The spinless Salpeter equation for a particle of mass 1 in the Gaussian well

In the continuum in three dimensions (ħ = c = 1), H = √(p² + 1) + V(r), with V = −2.5e^(−0.02r²). Bound the lowest level E for ℓ = 0, 1 and 2. Gaps are relative to the binding energy below 1.

Bounds are rounded outwards (lower ones down, upper ones up). Gaps and other percentages come from the printed numbers.

Two local substitutes for the root give lower bounds. One is Herbst's inequality, which in the sector ℓ is |p| ≥ C/r with C = 2Γ(ℓ/2 + 1)²/Γ(ℓ/2 + ½)². It's applied after √(p² + 1) ≥ s|p| + √(1 − s²) for any s in [0, 1]. The other uses that the square root is operator monotone: for any φ(r), 1 + p² ≥ M = 1 + φ′ + (2ℓ + 2)φ/r − φ², so H ≥ V + √M if M ≥ 0. From above, the root lies below each tangent (1 + p² + μ²)/(2μ), which gives a Schrödinger operator, and Ritz's method can take it exactly in momentum space. All bounds are proved in interval arithmetic. Brackets show the gap to the best bound on the other side.

For ℓ = 0, where the binding energy is about 2.08 (uncertified):
- With C = 2/π and s = 0.42, V + 0.42C/r ≥ −2.213, with its minimum at r ≈ 1.4, and the mass adds about 0.908, so E ≥ −1.31 (11%).
- φ = 9r/(25 + r²) gives M = 1 + 27/(25 + r²) − 99r²/(25 + r²)² and E ≥ −1.101 (1.2%), tightest at r ≈ 2.2.
- φ = 10r/(25 + r²) − 0.28r/(4 + r²) gives M = 1 − 0.84/(4 + r²) + 30/(25 + r²) + 0.4816r²/(4 + r²)² + 5.6r²/((25 + r²)(4 + r²)) − 120r²/(25 + r²)² and E ≥ −1.091 (0.69%), tightest at r ≈ 0 and 2.3.
- The best φ solves a Klein–Gordon problem: a validated node count shows 1 + p² ≥ max(−1.079 − V, 0)², so E ≥ −1.0790 (0.11%).
- The nonrelativistic tangent μ = 1 adds 1 to the level of p²/2 + V, at most −2.04466, so E ≤ −1.0446 (1.7%).
- The tangent μ = 1.22 adds about 1.01984 to the level of p²/2.44 + V, at most −2.08611, so E ≤ −1.0662 (0.62%).
- The radial function e^(−0.78r) has ⟨V⟩ ≈ −2.27989 and ⟨p²⟩ = 0.6084, so Jensen's inequality would put its kinetic term below 1.26823. Its momentum density, ∝ p²/(p² + 0.6084)⁴, gives about 1.23702, so E ≤ −1.0428 (1.7%).
- Polynomials of 4, 6 and 8 terms times e^(−1.5r) give E ≤ −1.076212, −1.076633 and −1.076639 (1.5 s).
So −1.0790 ≤ E ≤ −1.076639, a gap of 0.11%. The last Ritz step gained 0.25% of that.

For ℓ = 1, where the binding energy is about 1.82 (uncertified):
- With C = π/2 and s = 0.59, V + 0.59C/r ≥ −1.849, with its minimum at r ≈ 2.2, and the mass adds about 0.807, so E ≥ −1.05 (13%).
- φ = 10r/(25 + r²) gives M = 1 + 50/(25 + r²) − 120r²/(25 + r²)² and E ≥ −0.854 (1.8%), tightest at r ≈ 2.6.
- φ = 6r/(25 + r²) + 14.5r/(100 + r²) gives M = 1 + 30/(25 + r²) + 72.5/(100 + r²) − 48r²/(25 + r²)² − 174r²/((100 + r²)(25 + r²)) − 239.25r²/(100 + r²)² and E ≥ −0.838 (0.92%), tightest at r ≈ 2.7.
- The best φ gives E ≥ −0.8239 (0.14%).
- The nonrelativistic tangent μ = 1 adds 1 to the level of p²/2 + V, at most −1.75431, so E ≤ −0.7543 (3.8%).
- The tangent μ = 1.35 adds about 1.04537 to the level of p²/2.7 + V, at most −1.85270, so E ≤ −0.8073 (0.91%).
- The radial function r e^(−0.97r) has ⟨V⟩ ≈ −2.15269 and ⟨p²⟩ = 0.9409, so Jensen's inequality would put its kinetic term below 1.39317. Its momentum density, ∝ p⁴/(p² + 0.9409)⁶, gives about 1.36100, so E ≤ −0.7916 (1.8%).
- Polynomials of 4, 6 and 8 terms times r e^(−2r) give E ≤ −0.821237, −0.821274 and −0.821281 (1.6 s).
So −0.8239 ≤ E ≤ −0.821281, a gap of 0.14%. The last Ritz step gained 0.27% of that.

For ℓ = 2, where the binding energy is about 1.58 (uncertified):
- With C = 8/π and s = 0.69, V + 0.69C/r ≥ −1.511, with its minimum at r ≈ 2.7, and the mass adds about 0.724, so E ≥ −0.79 (13%).
- φ = 11r/(25 + r²) gives M = 1 + 77/(25 + r²) − 143r²/(25 + r²)² and E ≥ −0.622 (2.4%), tightest at r ≈ 3.1.
- φ = 6r/(25 + r²) + 16.8r/(100 + r²) gives M = 1 + 42/(25 + r²) + 117.6/(100 + r²) − 48r²/(25 + r²)² − 201.6r²/((100 + r²)(25 + r²)) − 315.84r²/(100 + r²)² and E ≥ −0.602 (1.2%), tightest at r ≈ 3.0.
- The best φ gives E ≥ −0.5859 (0.16%).
- The nonrelativistic tangent μ = 1 adds 1 to the level of p²/2 + V, at most −1.47502, so E ≤ −0.4750 (7.0%).
- The tangent μ = 1.48 adds about 1.07784 to the level of p²/2.96 + V, at most −1.64509, so E ≤ −0.5672 (1.2%).
- The radial function r² e^(−1.1r) has ⟨V⟩ ≈ −2.01258 and ⟨p²⟩ = 1.21, so Jensen's inequality would put its kinetic term below 1.48661. Its momentum density, ∝ p⁶/(p² + 1.21)⁸, gives about 1.45562, so E ≤ −0.5569 (1.8%).
- Polynomials of 4, 6 and 8 terms times r² e^(−2r) give E ≤ −0.583133, −0.583381 and −0.583396 (1.4 s).
So −0.5859 ≤ E ≤ −0.583396, a gap of 0.16%. The last Ritz step gained 0.60% of that.

The step from ℓ = 0 to ℓ = 1 is therefore between 0.2527 and 0.2578.